Closed-form bounds for a 13-site piece of the square lattice in the Hubbard model

The sites, with one orbital each, lie on a square grid:

 1   2   3   4   5
 6   7   8       9
    10  11  12  13

The 16 nearest-neighbour bonds are 1–2–3–4–5, 6–7–8, 10–11–12–13, 1–6, 2–7, 3–8, 5–9, 7–10, 8–11 and 9–13. The Hamiltonian is H = −t Σ hᵢⱼ + U Σ nᵢ↑nᵢ↓, where hᵢⱼ = Σσ (c†ᵢσ cⱼσ + h.c.) hops along a bond. Here t = 1 and U = 1, so energies are in units of t.

We bracket E₀, the lowest energy of this finite lattice model with 13 electrons, from the bond graph and its spectrum. Working figures are rounded, while bounds come from interval arithmetic.

Bounds are rounded outwards (lower ones down, upper ones up), and working figures to the nearest. Gaps and percentages come from the printed bounds.

The graph is bipartite, with the seven sites 2, 4, 6, 8, 9, 10 and 12 on one sublattice and six on the other, so by Lieb's theorem the ground state has spin 1/2. Its adjacency matrix A has one zero eigenvalue, and the others are ±x, where y = x² solves y⁶ − 16y⁵ + 88y⁴ − 211y³ + 217y² − 75y + 4 = 0. So x = 2.7583, 1.8395, 1.6642, 1.2836, 0.7254 and 0.2544. Dropping the repulsion gives E₀ ≥ −2Σx ≥ −17.051.

At half filling the repulsion equals 0.5Σ(nᵢ − 1)². Give each site all of its repulsion and half of each hop. Its d neighbours act as one orbital with hopping √d/2, so that star's lowest energy is 0.25 − √(0.0625 + d). With eight of degree 2, four of degree 3 and one of degree 4, E₀ ≥ −8×1.1862 − 4×1.5000 − 1.7656 = −17.2552, which is below −2Σx.

Langer and Mattis's bound splits H − 3.25 by spin, into two copies of Tσ + 0.25Σsᵢ(nᵢσ − ½), where Tσ is one spin's hopping and sᵢ = 2nᵢ,−σ − 1 = ±1 is conserved. With s the diagonal matrix of those signs, each is at least −½tr√(A² + 0.0625 − 0.25(As + sA)). Changing sign on one sublattice reverses only the last term, so by concavity it can be dropped:
E₀ ≥ 3.25 − tr√(A² + 0.0625) ≈ 3.25 − 2(2.7696 + 1.8564 + 1.6829 + 1.3077 + 0.7673 + 0.3567) − 0.25 = −14.4812, and the certified bound is E₀ ≥ −14.482.

Counting closed walks avoids the eigenvalues. From tr A² = 32, Jensen's inequality gives E₀ ≥ 3.25 − 13√(32/13 + 0.0625) ≥ −17.404. The graph has 16 bonds, 26 two-bond paths, 43 three-bond paths, eight three-armed stars, three 4-cycles, 12 tailed 4-cycles and two 6-cycles, so tr A⁴ = 2×16 + 4×26 + 8×3 = 160 and tr A⁶ = 2×16 + 12×26 + 6×43 + 12×8 + 48×3 + 12×12 + 12×2 = 1010. The Gauss rule with these moments of y = x² has nodes at the roots of 176y² − 1335y + 1120, 0.9606 and 6.6246, with weights 9.5551 and 3.4449. It can only overestimate √(y + 0.0625), whose fourth derivative is negative, so E₀ ≥ −15.324, which recovers 71% of the 2.922 that Jensen lost.

For upper bounds, let the two spins fill the negative levels of −A with opposite staggered potentials ±Δ. At Δ = 0.1, with ω = √(x² + Δ²), each eigenvalue ±x contributes −x²/ω to the hopping energy and Δ/ω to the total staggered moment.

x | eigenvalues | ω | x²/ω | Δ/ω
2.7583 | 2 | 2.7601 | 2.7565 | 0.0362
1.8395 | 2 | 1.8422 | 1.8368 | 0.0543
1.6642 | 2 | 1.6672 | 1.6612 | 0.0600
1.2836 | 2 | 1.2875 | 1.2797 | 0.0777
0.7254 | 2 | 0.7323 | 0.7186 | 0.1366
0.2544 | 2 | 0.2733 | 0.2368 | 0.3659
0.0000 | 1 | 0.1000 | 0.0000 | 1.0000

The hopping energy is −16.9792, and the moment per site is m = 0.18934. Each site's double occupancy is (1 − mᵢ²)/4, and uneven moments only lower the total, so this spin-density wave's repulsion is at most 3.25(1 − m²) ≈ 3.1335, and E₀ ≤ −13.845. A self-consistent unrestricted determinant reaches −13.882, with |n↑ − n↓| = 0.34 (6), 0.33 (8), 0.32 (10), 0.31 (2), 0.13 (1), 0.08 (7), 0.07 (3, 4, 11), 0.06 (5, 9, 13) and 0.05 (12) on the sites in brackets.

A product of singlets puts the two-electron ground state on 1–6, 3–8, 4–5, 7–10, 9–13 and 11–12 (0.5 − √4.25 = −1.5616 each), and leaves one electron on site 2. The other 10 bonds average to zero, so E₀ ≤ −9.369.

With the unrestricted determinant, −14.482 ≤ E₀ ≤ −13.882, a gap of 4.3% of that state's binding energy from separate sites. The ground state is also a trial state at any other U′, with energy E₀ + (U′ − 1)D, where D = Σ⟨nᵢ↑nᵢ↓⟩. Langer and Mattis's bound is −17.051 at U′ = 0 and −10.985 at U′ = 3, so (−10.985 + 13.882)/2 ≤ D ≤ (−13.882 + 17.051)/1. The mean double occupancy D/13 therefore lies between 0.111 and 0.244.